Is there a gap in a dipole-conserving chain of thin-torus type?

Each site of an infinite chain has the states |0⟩, |1⟩, and H = Σhᵢ, where hᵢ acts on 4 consecutive sites as P₁ + (1/4)P₂, with orthogonal projectors on
P₁: 3|0110⟩ − 2|1001⟩
P₂: the span of |0111⟩, |1110⟩, |1111⟩
Bound Δ, the infimum of the positive spectrum over all finite defects and domain walls between zero-energy states.

All bounds are rounded outwards (lower ones down, upper ones up). The percentage width comes from the printed bounds, as does the percentage after “at least”, which is rounded down.

The moves conserve the count N(1). Up to period 3, the repeating patterns on which no term acts are 0 and 01.

Upper bounds. H maps a finite defect in such patterns only to other shapes and positions of it, and any positive level among these is at least Δ (z is the Bloch phase per step, tried at ±1). A search of hundreds of defects for low levels gave these examples:
- …000 11 000… and …000 1001 000… form a closed class, which stays in place. On it 13H = [[9,−6], [−6,4]]. Here there is 1 zero mode, and the next level is 1.
- …000 111 000… cannot move. On it H = 1/2.
- …0101 10 0101… only hops, in steps of 2. On it 13H = 13 − 6z − 6z⁻¹. At z = 1 this is 1/13.

On 5 sites, h₁+h₂ splits the strings on which it acts into connected classes:
00110 01001 (and 3 more with this spectrum): [[9,−6], [−6,4]]/13, eigenvalues 0, 1
00111 (and 3 more with this spectrum): 1/4
01110 (and 3 more with this spectrum): 1/2

On 7 sites, h₁+h₂+h₃+h₄ has these classes:
0000110 0001001 (and 5 more with this spectrum): [[9,−6], [−6,4]]/13, eigenvalues 0, 1
0000111 (and 7 more with this spectrum): 1/4
0001110 (and 16 more with this spectrum): 1/2
0010110 0011001 0100101 (and 7 more with this spectrum): [[9,−6,0], [−6,13,−6], [0,−6,4]]/13, eigenvalues 0, 7/13, 19/13
0011011 0100111 (and 3 more with this spectrum): [[36,−24], [−24,29]]/52, characteristic polynomial 52x² − 65x + 9, eigenvalues 0.159, 1.09
0011110 (and 7 more with this spectrum): 3/4
0110001 1000110 1001001: [[9,0,−6], [0,9,−6], [−6,−6,8]]/13, eigenvalues 0, 9/13, 17/13
0110110 0111001 1001110: [[36,−12,−12], [−12,21,0], [−12,0,21]]/26, characteristic polynomial (26x − 21)(26x² − 57x + 18), eigenvalues (57 − 9√17)/52, 21/26, (57 + 9√17)/52
0110111 1001111 (and 1 more with this spectrum): [[49,−24], [−24,42]]/52, characteristic polynomial 104x² − 182x + 57, eigenvalues 0.409, 1.34
0111110 (and 3 more with this spectrum): 1

A short certificate, checked exactly, is M = (1/3){h₁,h₂} + (1/2){h₂,h₃} + (1/6){h₃,h₄} + (1/2){h₁,h₃} + (1/2){h₂,h₄} + {h₁,h₄} + ΣᵢΣ_P aᵢ(P) g(P) Pᵢ ≥ 0, where h = Σg(P) P:
projector | g | a₁, a₂, a₃, a₄ | g − Σa
P₁ | 1 | 4/13, 9/52, 9/52, 4/13 | 1/26
P₂ | 1/4 | 1/3, −1/8, −1/8, 5/39 | 1/26
The anticommutators have total weight 1 at each distance up to 3, as in H², and farther terms commute and have products ≥ 0. So the translates of M add up to at most H² − (1/26)H, and Δ ≥ 1/26. On the tightest classes of connected states on which a term acts, M is
0000111 (and 3 more with this spectrum): 5/156
0001100 0010010 (and 3 more with this spectrum): [[81,−54], [−54,36]]/676, eigenvalues 0, 9/52
0001110 (and 5 more with this spectrum): 9/416
0010110 0011001 0100101 (and 7 more with this spectrum): [[144,−204,72], [−204,289,−102], [72,−102,36]]/676, eigenvalues 0 (×2), 469/676
0011011 0100111 (and 1 more with this spectrum): [[243,−279], [−279,329]]/2028, characteristic polynomial 52728x² − 14872x + 27, eigenvalues 0.00183, 0.280
0011100 (and 3 more with this spectrum): 0
0011110 (and 3 more with this spectrum): 3/26
0110001 1000110 1001001: [[36,36,−48], [36,36,−48], [−48,−48,64]]/169, eigenvalues 0 (×2), 136/169
0110110 0111001 1001110: [[7488,−3432,−3432], [−3432,2267,1152], [−3432,1152,1877]]/5408, eigenvalues 0.00462, 0.175, 1.97
0110111 1001111: characteristic polynomial 64896x² − 60892x + 1291, eigenvalues 0.0217, 0.917
0111000 (and 5 more with this spectrum): 3/32
1101100 1110010 (and 1 more with this spectrum): [[243,−279], [−279,433]]/2028, characteristic polynomial 4056x² − 1352x + 27, eigenvalues (26 − √514)/156, (26 + √514)/156
1110000 (and 3 more with this spectrum): 1/12
1110110 1111001: characteristic polynomial 64896x² − 68900x + 5453, eigenvalues 0.0861, 0.976

Lower bounds. Let εₘ be the least nonzero level of m consecutive terms with open ends. Terms more than 3 apart commute, so their products are ≥ 0, and ‖h‖ ≤ 1. Squaring the block and adding its translates, as Knabe did, then gives Δ ≥ (mεₘ − 3²)/(m − 3), which no length below makes positive. More flexibly, a semidefinite program makes Σᵢⱼhᵢhⱼ/(m − |i − j|) − γΣhᵢ/m + Y⊗1 − 1⊗Y ≥ 0 on the block, where Y acts on the excited states of m − 1 terms, within each class of strings that they connect. Over all translates Y cancels and only distant products are missing, so H² ≥ γH and Δ ≥ γ.
m | largest matrix | εₘ ≥ | in the class of | unknowns in Y | γ | seconds
4 | 3 | 0.1585 | 0011011 | 36 | 0.0769230 | 0.3
5 | 6 | 0.1275 | 01101011 | – | not run | 0.05
6 | 6 | 0.1275 | 001101011 | – | not run | 0.1
7 | 10 | 0.1123 | 0110101011 | – | not run | 0.2
8 | 10 | 0.1123 | 00110101011 | – | not run | 0.4
9 | 20 | 0.1034 | 011010101011 | – | not run | 0.7

What mattered at m = 4. Each version of that inequality is limited by a worst block state (uncertified), whose products at distance 0, 1, … add up to about the best γ, in units of its energy. With Y = 0 it has 50, ≈0, ≈0, 50% of its energy on successive terms, whereas Y forces equal shares.
version | % of its energy in the leading parts of h | products by distance | γ
Y = 0 | P₁: 100 | 1.000, ≈0, ≈0, −1.231 | none
full | P₁: 100 | 1.0000, ≈0, −0.9231, ≈0 | 0.0769230

So 0.0769230 ≤ Δ ≤ 1/13, a width of under 0.001% of the upper bound. The level ε₉ exceeds Δ by at least 34%.